Testing ten moments of four fermion modes

The c are fermion operators, and n = c†c. Does any state have these means?
  (a) ⟨n₁n₂⟩ = 0.24, ⟨n₁n₃⟩ = 0.36, ⟨n₂n₃⟩ = 0.04, ⟨n₃n₄⟩ = 0.04, ⟨n₁c†₂c₃⟩ = −0.02, ⟨n₂c†₁c₃⟩ = −0.04, ⟨n₃c†₁c₂⟩ = −0.02, ⟨n₃c†₁c₄⟩ = −0.12, ⟨n₃c†₂c₄⟩ = 0.04, ⟨c†₁c†₂c₄c₃⟩ = −0.04
  (b) ⟨n₁n₂⟩ = 0.4, ⟨n₁n₃⟩ = 0.3, ⟨n₂n₃⟩ = 0.25, ⟨n₃n₄⟩ = 0.05, ⟨n₁c†₂c₃⟩ = −0.2, ⟨n₂c†₁c₃⟩ = −0.1, ⟨n₃c†₁c₂⟩ = −0.1, ⟨n₃c†₁c₄⟩ = −0.1, ⟨n₃c†₂c₄⟩ = −0.05, ⟨c†₁c†₂c₄c₃⟩ = −0.1
  (c) ⟨n₁n₂⟩ = 0.1, ⟨n₁n₃⟩ = 0.4, ⟨n₂n₃⟩ = 0.4, ⟨n₃n₄⟩ = 0.1, ⟨n₁c†₂c₃⟩ = 0.2, ⟨n₂c†₁c₃⟩ = 0.2, ⟨n₃c†₁c₂⟩ = −0.4, ⟨n₃c†₁c₄⟩ = −0.2, ⟨n₃c†₂c₄⟩ = 0, ⟨c†₁c†₂c₄c₃⟩ = 0
  (d) ⟨n₁n₂⟩ = 0.05, ⟨n₁n₃⟩ = 0.1, ⟨n₂n₃⟩ = 0.45, ⟨n₃n₄⟩ = 0.05, ⟨n₁c†₂c₃⟩ = 0, ⟨n₂c†₁c₃⟩ = 0.05, ⟨n₃c†₁c₂⟩ = 0, ⟨n₃c†₁c₄⟩ = 0, ⟨n₃c†₂c₄⟩ = −0.15, ⟨c†₁c†₂c₄c₃⟩ = −0.05

(a) For A = x₁·c₂c₁ + x₂·c₃c₁ + x₃·c₃c₂ + x₄·c₄c₃ with real x, every state has ⟨A†A⟩ = xᵀMx ≥ 0 (the D condition). Here Mᵢⱼ is the real part of ⟨Oᵢ†Oⱼ⟩, for the operators O in A. The given means are real, so the adjoint of each operator has the same mean:
  M₁₁ = ⟨n₁n₂⟩; M₁₂ = ⟨n₁c†₂c₃⟩; M₁₃ = −⟨n₂c†₁c₃⟩; M₁₄ = ⟨c†₁c†₂c₄c₃⟩
  M₂₂ = ⟨n₁n₃⟩; M₂₃ = ⟨n₃c†₁c₂⟩; M₂₄ = −⟨n₃c†₁c₄⟩
  M₃₃ = ⟨n₂n₃⟩; M₃₄ = −⟨n₃c†₂c₄⟩
  M₄₄ = ⟨n₃n₄⟩
With the given numbers, M = [[0.24, −0.02, 0.04, −0.04], [−0.02, 0.36, −0.02, 0.12], [0.04, −0.02, 0.04, −0.04], [−0.04, 0.12, −0.04, 0.04]]. No principal 2 × 2 minor is negative. Completing squares,
  50xᵀMx = 2(−x₁ + 3x₂ − x₃ + x₄)² + (5/2)(2x₁ + x₂)² − (5/2)(x₂ − 2x₃)² + 10x₃².

The squared forms are independent, so a negative coefficient makes xᵀMx negative for some x, and no state has these means. For example, A = c₃c₁ − c₃c₂ − 2c₄c₃ demands ⟨n₁n₃⟩ + ⟨n₂n₃⟩ + 4⟨n₃n₄⟩ − 2⟨n₃c†₁c₂⟩ + 4⟨n₃c†₁c₄⟩ − 4⟨n₃c†₂c₄⟩ ≥ 0, but 0.36 + 0.04 + 4·0.04 − 2·(−0.02) + 4·(−0.12) − 4·0.04 = −0.04.

(b) With the given numbers, M = [[0.4, −0.2, 0.1, −0.1], [−0.2, 0.3, −0.1, 0.1], [0.1, −0.1, 0.25, 0.05], [−0.1, 0.1, 0.05, 0.05]]. Completing squares,
  20xᵀMx = (−2x₁ + 2x₂ + x₃ + x₄)² + 4(x₁ + x₃)² + 2(x₂ − 2x₃)² − 8x₃².

No state has these means: A = c₃c₁ + c₃c₂ − 2c₄c₃ demands ⟨n₁n₃⟩ + ⟨n₂n₃⟩ + 4⟨n₃n₄⟩ + 2⟨n₃c†₁c₂⟩ + 4⟨n₃c†₁c₄⟩ + 4⟨n₃c†₂c₄⟩ ≥ 0, but 0.3 + 0.25 + 4·0.05 + 2·(−0.1) + 4·(−0.1) + 4·(−0.05) = −0.05.

(c) With the given numbers, M = [[0.1, 0.2, −0.2, 0], [0.2, 0.4, −0.4, 0.2], [−0.2, −0.4, 0.4, 0], [0, 0.2, 0, 0.1]]. Completing squares,
  10xᵀMx = (2x₂ + x₄)² + (x₁ + 2x₂ − 2x₃)² − 4x₂².

No state has these means: A = c₃c₁ + c₃c₂ − c₄c₃ demands ⟨n₁n₃⟩ + ⟨n₂n₃⟩ + ⟨n₃n₄⟩ + 2⟨n₃c†₁c₂⟩ + 2⟨n₃c†₁c₄⟩ + 2⟨n₃c†₂c₄⟩ ≥ 0, but 0.4 + 0.4 + 0.1 + 2·(−0.4) + 2·(−0.2) = −0.3.

(d) With the given numbers, M = [[0.05, 0, −0.05, −0.05], [0, 0.1, 0, 0], [−0.05, 0, 0.45, 0.15], [−0.05, 0, 0.15, 0.05]]. Completing squares,
  20xᵀMx = 2x₂² + (x₁ − x₃ − x₄)² + (1/2)(4x₃ + x₄)² − (1/2)x₄².

No state has these means: A = 2c₂c₁ − c₃c₂ + 3c₄c₃ demands 4⟨n₁n₂⟩ + ⟨n₂n₃⟩ + 9⟨n₃n₄⟩ + 4⟨n₂c†₁c₃⟩ + 6⟨n₃c†₂c₄⟩ + 12⟨c†₁c†₂c₄c₃⟩ ≥ 0, but 4·0.05 + 0.45 + 9·0.05 + 4·0.05 + 6·(−0.15) + 12·(−0.05) = −0.2.